Three-index conditions on a few orbitals: dithioglyoxal (SCHCHS), (10e, 10o)

The model geometry is planar C2h, with these bond lengths in Å: C1–S1, C2–S2 1.62; C1–C2 1.46; C1–H1, C2–H2 1.10. Angles: S1–C1–C2 123°, H1–C1–C2 115°. Dihedral: S1–C1–C2–S2 180°. H is the Coulomb Hamiltonian of 10 electrons in the 10 natural orbitals of a ¹Ag CASSCF/cc-pVDZ solution, with 18 inner orbitals (8 ag, 1 bg, 1 au, 8 bu) kept full. This finite model is defined by its integrals in double precision, and its lower bounds say nothing about the continuum.

Orbitals (C2h labels; main atomic weights):
1 (ag): σ(C1–C2); C 2s 42%, C 2p 37%
2 (bu): σ(C–H); C 2p 41%, H 1s 38%
3 (ag): σ(C–C, C–H); C 2p 69%, H 1s 29%
4 (au): π(C–S, C–C); C 2p 62%, S 3p 37%
5 (bg): π(C–S); S 3p 74%, C 2p 25%
6 (au): π*(C–S); S 3p 63%, C 2p 37%
7 (bg): π*(C–S, C–C); C 2p 75%, S 3p 25%
8 (bu): σ*(C–C, C–H); C 2s 44%, H 1s 33%
9 (ag): σ*(C–H); H 1s 49%, C 2p 30%
10 (bu): σ*(C–C, C–H); C 2p 62%, H 1s 26%

The determinant Φ with occupations |2222200000⟩ lies at −871.9121 hartree. E is H's lowest singlet eigenvalue, in millihartree (mEh) from there, and −E will be called the correlation energy. On which orbitals must T1 and T2′ be imposed to mend the DQG lower bound?

Energy bounds are rounded outwards (lower ones down, upper ones up). The gaps and percentages that follow come from the printed numbers.

⟨H⟩ is linear in the one- and two-electron density matrices (the moments), so its minimum under conditions that every state obeys is a lower bound, here certified in interval arithmetic. The minimizing moments are called the optimum. With annihilators a, occupations n = a†a and their total N, ⟨B†B⟩ ≥ 0 for any linear combination B of monomials aa (D), a†a† (Q) or a†a (G). For aaa (T1) or a†aa (T2), the three-electron terms cancel in ⟨B†B + BB†⟩ ≥ 0. T2′ is ⟨B†B + CC†⟩ ≥ 0, where C is of type a†aa and B adds single annihilators to it. The moments are spin-invariant, and obey the sum rules ⟨X(N − 10)⟩ = ⟨XS_z⟩ = 0 for X = 1 or a†a.

Full CI (4,936 ¹Ag functions) gives a state Ψ with the leading weights |2222200000⟩ 0.858, |2222020000⟩ 0.050, |2221111000⟩ 0.037, |2220220000⟩ 0.0075, |2220202000⟩ 0.0067, |2112200011⟩ 0.0030 and occupations 1.982, 1.979, 1.976, 1.920, 1.847, 0.165, 0.071, 0.023, 0.020, 0.018. Ψ proves E ≤ −126.348 and is numerically exact, so a lower bound's gap to that is its own slack. DQG gives E ≥ −146.6 in 0.4 s, a gap of 20.252 mEh, or 16% of the correlation energy.

Restricted to k orbitals, T1 and T2′ are matrices with one row for each operator, or k(2k² − k + 1) spin-adapted rows. The DQG optimum, with (uncertified) occupations 1.975, 1.975, 1.974, 1.915, 1.821, 0.186, 0.080, 0.027, 0.024, 0.023, violates them by over 10⁻⁵ on 4 of the 45 pairs, 43 of the 120 triples and 168 of the 210 quadruples of orbitals. An eigenvalue is the least value of a condition's mean square over B with coefficients of norm 1. Each line below adds the conditions on one of the most violated sets to DQG, or on all sets of a size at once, as separate matrices.
orbitals | rows | lowest eigenvalue | E ≥ | DQG gap closed
{5,6} | 14 | −0.0015 | −146.6 | 0%
{2,6} | 14 | −0.0013 | −146.6 | 0%
{5,6,7} | 48 | −0.0063 | −146.30 | 1.5%
{4,6,7} | 48 | −0.0046 | −146.31 | 1.4%
{4,5,6} | 48 | −0.0039 | −146.5 | 0.5%
{4,5,6,7} | 116 | −0.011 | −145.37 | 6.1%
{2,5,6,7} | 116 | −0.0065 | −146.28 | 1.6%
{1,5,6,7} | 116 | −0.0063 | −146.28 | 1.6%
{5,6,7,8} | 116 | −0.0063 | −146.29 | 1.5%
all pairs | 630 | – | −146.6 | 0%
all triples | 5760 | – | −146.09 | 2.5%

Now grow the best of those quadruples, 4 [π(C–S, C–C)], 5 [π(C–S)], 6 [π*(C–S)] and 7 [π*(C–S, C–C)], by adding each time the orbital that exposes the lowest eigenvalue. The DQG optimum violates T1 on the set. Take B₁ = a₅↓a₅↑a₄↑, B₂ = a₆↓a₆↑a₄↑ and B₃ = a₇↓a₇↑a₄↑ (braces are anticommutators).
rounded mean of | Ψ | DQG
{B₁†, B₁} = n₄↑n₅↑n₅↓ + (1−n₄↑)(1−n₅↑)(1−n₅↓) = 1 − n₄↑ − n₅↑ − n₅↓ + n₄↑n₅↑ + n₄↑n₅↓ + n₅↑n₅↓ | 0.8860 | 0.8852
{B₂†, B₂} = n₄↑n₆↑n₆↓ + (1−n₄↑)(1−n₆↑)(1−n₆↓) | 0.0615 | 0.0657
{B₃†, B₃} = n₄↑n₇↑n₇↓ + (1−n₄↑)(1−n₇↑)(1−n₇↓) | 0.0116 | 0.0069
{B₁†, B₂} = [n₄↑ + (1−n₄↑)]a†₅↑a†₅↓a₆↓a₆↑ = a†₅↑a†₅↓a₆↓a₆↑ | −0.2168 | −0.2396
{B₁†, B₃} = [n₄↑ + (1−n₄↑)]a†₅↑a†₅↓a₇↓a₇↑ = a†₅↑a†₅↓a₇↓a₇↑ | −0.0503 | −0.0536
{B₂†, B₃} = [n₄↑ + (1−n₄↑)]a†₆↑a†₆↓a₇↓a₇↑ = a†₆↑a†₆↓a₇↓a₇↑ | 0.0186 | 0.0214
For B = B₁ + 4B₂ − 3B₃, the last column gives ⟨B†B + BB†⟩ = 0.8852 + 16×0.0657 + 9×0.0069 − 8×0.2396 + 6×0.0536 − 24×0.0214 = −0.1103, against 0.0954 in Ψ.
The DQG optimum violates T2′ on the set. Take B₁ = a†₄↓a₇↑a₅↑ and B₂ = a†₅↓a₇↑a₄↑.
rounded mean of | Ψ | DQG
{B₁†, B₁} = (1−n₄↓)n₅↑n₇↑ + n₄↓(1−n₅↑)(1−n₇↑) = n₄↓ − n₄↓n₅↑ − n₄↓n₇↑ + n₅↑n₇↑ | 0.0594 | 0.0680
{B₂†, B₂} = n₄↑(1−n₅↓)n₇↑ + (1−n₄↑)n₅↓(1−n₇↑) | 0.0120 | 0.0069
{B₁†, B₂} = −[n₇↑ + (1−n₇↑)]a†₅↑a†₅↓a₄↓a₄↑ = −a†₅↑a†₅↓a₄↓a₄↑ | −0.0239 | −0.0254
In the last column the cross term's size exceeds the Cauchy–Schwarz limit √(0.0680×0.0069) = 0.0217. For B = B₁ + 3B₂, ⟨B†B + BB†⟩ = 0.0680 + 9×0.0069 − 6×0.0254 = −0.0223, against 0.0240 in Ψ. With 116 rows on {4,5,6,7} (0.5 s), E ≥ −145.37: 6.1% of the DQG gap is closed.

Adding orbital 1, 2, 3, 8, 9 or 10 would expose an eigenvalue of −0.0027, −0.0037, −0.00057, −0.0040, −0.0018 or −0.0015, so 8 [σ*(C–C, C–H)] is next. The previous optimum violates T2′ on the enlarged set. Take B₁ = a†₈↓a₆↑a₄↑, B₂ = a†₇↓a₈↑a₅↑ and B₃ = a†₈↓a₇↑a₅↑, with {B₁†, B₂} = 0.
rounded mean of | Ψ | optimum
{B₁†, B₁} = n₄↑n₆↑(1−n₈↓) + (1−n₄↑)(1−n₆↑)n₈↓ = n₈↓ + n₄↑n₆↑ − n₄↑n₈↓ − n₆↑n₈↓ | 0.05858 | 0.06829
{B₂†, B₂} = n₅↑(1−n₇↓)n₈↑ + (1−n₅↑)n₇↓(1−n₈↑) | 0.01893 | 0.01494
{B₃†, B₃} = n₅↑n₇↑(1−n₈↓) + (1−n₅↑)(1−n₇↑)n₈↓ | 0.01582 | 0.00871
{B₁†, B₃} = [(1−n₈↓) + n₈↓]a†₄↑a†₆↑a₇↑a₅↑ = a†₄↑a†₆↑a₇↑a₅↑ | 0.02410 | 0.02431
{B₂†, B₃} = −[n₅↑ + (1−n₅↑)]a†₈↑a†₈↓a₇↓a₇↑ = −a†₈↑a†₈↓a₇↓a₇↑ | −0.00158 | −0.00346
For B = B₁ − B₂ − 3B₃, the last column gives ⟨B†B + BB†⟩ = 0.06829 + 0.01494 + 9×0.00871 − 6×0.02431 − 6×0.00346 = −0.00500, against 0.06581 in Ψ. With 230 rows on {4,5,6,7,8} (0.6 s), E ≥ −145.19: 7.0% of the DQG gap is closed.

Adding orbital 1, 2, 3, 9 or 10 would expose an eigenvalue of −0.0065, −0.0052, −0.0017, −0.0042 or −0.0029, so 1 [σ(C1–C2)] is next. The previous optimum violates T1 on the enlarged set. Take B₁ = a₈↑a₆↑a₁↑ and B₂ = a₇↑a₆↑a₄↑.
rounded mean of | Ψ | optimum
{B₁†, B₁} = n₁↑n₆↑n₈↑ + (1−n₁↑)(1−n₆↑)(1−n₈↑) = 1 − n₁↑ − n₆↑ − n₈↑ + n₁↑n₆↑ + n₁↑n₈↑ + n₆↑n₈↑ | 0.0036 | 0.0016
{B₂†, B₂} = n₄↑n₆↑n₇↑ + (1−n₄↑)(1−n₆↑)(1−n₇↑) | 0.0008 | 0.0005
{B₁†, B₂} = [n₆↑ + (1−n₆↑)]a†₁↑a†₈↑a₇↑a₄↑ = a†₁↑a†₈↑a₇↑a₄↑ | −0.0004 | −0.0018
In the last column the cross term's size exceeds the Cauchy–Schwarz limit √(0.0016×0.0005) = 0.0009. For B = B₁ + B₂, ⟨B†B + BB†⟩ = 0.0016 + 0.0005 − 2×0.0018 = −0.0015, against 0.0036 in Ψ.
The previous optimum violates T2′ on the enlarged set. Take B₁ = a†₁↓a₈↑a₅↑ and B₂ = a†₅↓a₈↑a₁↑.
rounded mean of | Ψ | optimum
{B₁†, B₁} = (1−n₁↓)n₅↑n₈↑ + n₁↓(1−n₅↑)(1−n₈↑) = n₁↓ − n₁↓n₅↑ − n₁↓n₈↑ + n₅↑n₈↑ | 0.0778 | 0.0878
{B₂†, B₂} = n₁↑(1−n₅↓)n₈↑ + (1−n₁↑)n₅↓(1−n₈↑) | 0.0040 | 0.0008
{B₁†, B₂} = −[n₈↑ + (1−n₈↑)]a†₅↑a†₅↓a₁↓a₁↑ = −a†₅↑a†₅↓a₁↓a₁↑ | −0.0036 | −0.0121
In the last column the cross term's size exceeds the Cauchy–Schwarz limit √(0.0878×0.0008) = 0.0084. For B = B₁ + 6B₂, ⟨B†B + BB†⟩ = 0.0878 + 36×0.0008 − 12×0.0121 = −0.0286, against 0.1786 in Ψ. With 402 rows on {1,4,5,6,7,8} (0.8 s), E ≥ −144.11: 12% of the DQG gap is closed.

Adding orbital 2, 3, 9 or 10 would expose an eigenvalue of −0.0069, −0.0041, −0.0063 or −0.0049, so 2 [σ(C–H)] is next. The previous optimum violates T1 on the enlarged set. Take B₁ = a₇↑a₆↓a₅↑, B₂ = a₇↑a₆↑a₅↓, B₃ = a₈↑a₆↓a₂↑ and B₄ = a₈↑a₆↑a₂↓, with {B₁†, B₄} = {B₂†, B₃} = 0.
rounded mean of | Ψ | optimum
{B₁†, B₁} = n₅↑n₆↓n₇↑ + (1−n₅↑)(1−n₆↓)(1−n₇↑) = 1 − n₅↑ − n₆↓ − n₇↑ + n₅↑n₆↓ + n₅↑n₇↑ + n₆↓n₇↑ | 0.01245 | 0.01277
{B₂†, B₂} = n₅↓n₆↑n₇↑ + (1−n₅↓)(1−n₆↑)(1−n₇↑) | 0.00324 | 0.00510
{B₃†, B₃} = n₂↑n₆↓n₈↑ + (1−n₂↑)(1−n₆↓)(1−n₈↑) | 0.00683 | 0.00339
{B₄†, B₄} = n₂↓n₆↑n₈↑ + (1−n₂↓)(1−n₆↑)(1−n₈↑) | 0.00710 | 0.00268
{B₁†, B₂} = [n₇↑ + (1−n₇↑)]a†₅↑a†₆↓a₆↑a₅↓ = a†₅↑a†₆↓a₆↑a₅↓ | 0.00536 | 0.00618
{B₁†, B₃} = [n₆↓ + (1−n₆↓)]a†₅↑a†₇↑a₈↑a₂↑ = a†₅↑a†₇↑a₈↑a₂↑ | 0.00033 | 0.00161
{B₂†, B₄} = [n₆↑ + (1−n₆↑)]a†₅↓a†₇↑a₈↑a₂↓ = a†₅↓a†₇↑a₈↑a₂↓ | 0.00026 | 0.00128
{B₃†, B₄} = [n₈↑ + (1−n₈↑)]a†₂↑a†₆↓a₆↑a₂↓ = a†₂↑a†₆↓a₆↑a₂↓ | 0.00014 | 0.00280
For B = B₁ − B₂ − 2B₃ + 2B₄, the last column gives ⟨B†B + BB†⟩ = 0.01277 + 0.00510 + 4×0.00339 + 4×0.00268 − 2×0.00618 − 4×0.00161 − 4×0.00128 − 8×0.00280 = −0.00417, against 0.05721 in Ψ.
The previous optimum violates T2′ on the enlarged set. Take B₁ = a†₇↓a₆↑a₅↑, B₂ = a†₅↓a₅↑a₄↑ and B₃ = a†₂↓a₅↑a₁↑.
rounded mean of | Ψ | optimum
{B₁†, B₁} = n₅↑n₆↑(1−n₇↓) + (1−n₅↑)(1−n₆↑)n₇↓ = n₇↓ + n₅↑n₆↑ − n₅↑n₇↓ − n₆↑n₇↓ | 0.0120 | 0.0106
{B₂†, B₂} = n₄↑n₅↑(1−n₅↓) + (1−n₄↑)(1−n₅↑)n₅↓ | 0.0037 | 0.0054
{B₃†, B₃} = n₁↑(1−n₂↓)n₅↑ + (1−n₁↑)n₂↓(1−n₅↑) | 0.0080 | 0.0036
{B₁†, B₂} = −[n₅↑ + (1−n₅↑)]a†₅↓a†₆↑a₇↓a₄↑ = −a†₅↓a†₆↑a₇↓a₄↑ | −0.0051 | −0.0052
{B₁†, B₃} = −[n₅↑ + (1−n₅↑)]a†₂↓a†₆↑a₇↓a₁↑ = −a†₂↓a†₆↑a₇↓a₁↑ | 0.0001 | 0.0020
{B₂†, B₃} = [n₅↑ + (1−n₅↑)]a†₂↓a†₄↑a₅↓a₁↑ = a†₂↓a†₄↑a₅↓a₁↑ | 0.0005 | 0.0038
For B = B₁ + 2B₂ − 2B₃, the last column gives ⟨B†B + BB†⟩ = 0.0106 + 4×0.0054 + 4×0.0036 − 4×0.0052 − 4×0.0020 − 8×0.0038 = −0.0126, against 0.0340 in Ψ. With 644 rows on {1,2,4,5,6,7,8} (1.4 s), E ≥ −141.42: 26% of the DQG gap is closed.

Adding orbital 3, 9 or 10 would expose an eigenvalue of −0.0068, −0.0085 or −0.0060, so 9 [σ*(C–H)] is next. With 968 rows on {1,2,4,5,6,7,8,9} (2.8 s), E ≥ −138.98: 38% of the DQG gap is closed.

Adding orbital 3 or 10 would expose an eigenvalue of −0.0066 or −0.0063, so 3 [σ(C–C, C–H)] is next. With 1,386 rows on {1,2,3,4,5,6,7,8,9} (5.3 s), E ≥ −134.84: 58% of the DQG gap is closed.

Orbital 10 [σ*(C–C, C–H)] comes last. With 1,910 rows on {1,2,3,4,5,6,7,8,9,10} (11 s), E ≥ −126.950: 97% of the DQG gap is closed, and 0.602 mEh (0.48% of the correlation energy) is left.

So 9 of the 10 orbitals, with 73% of the rows, bring 60% of what all 10 gain.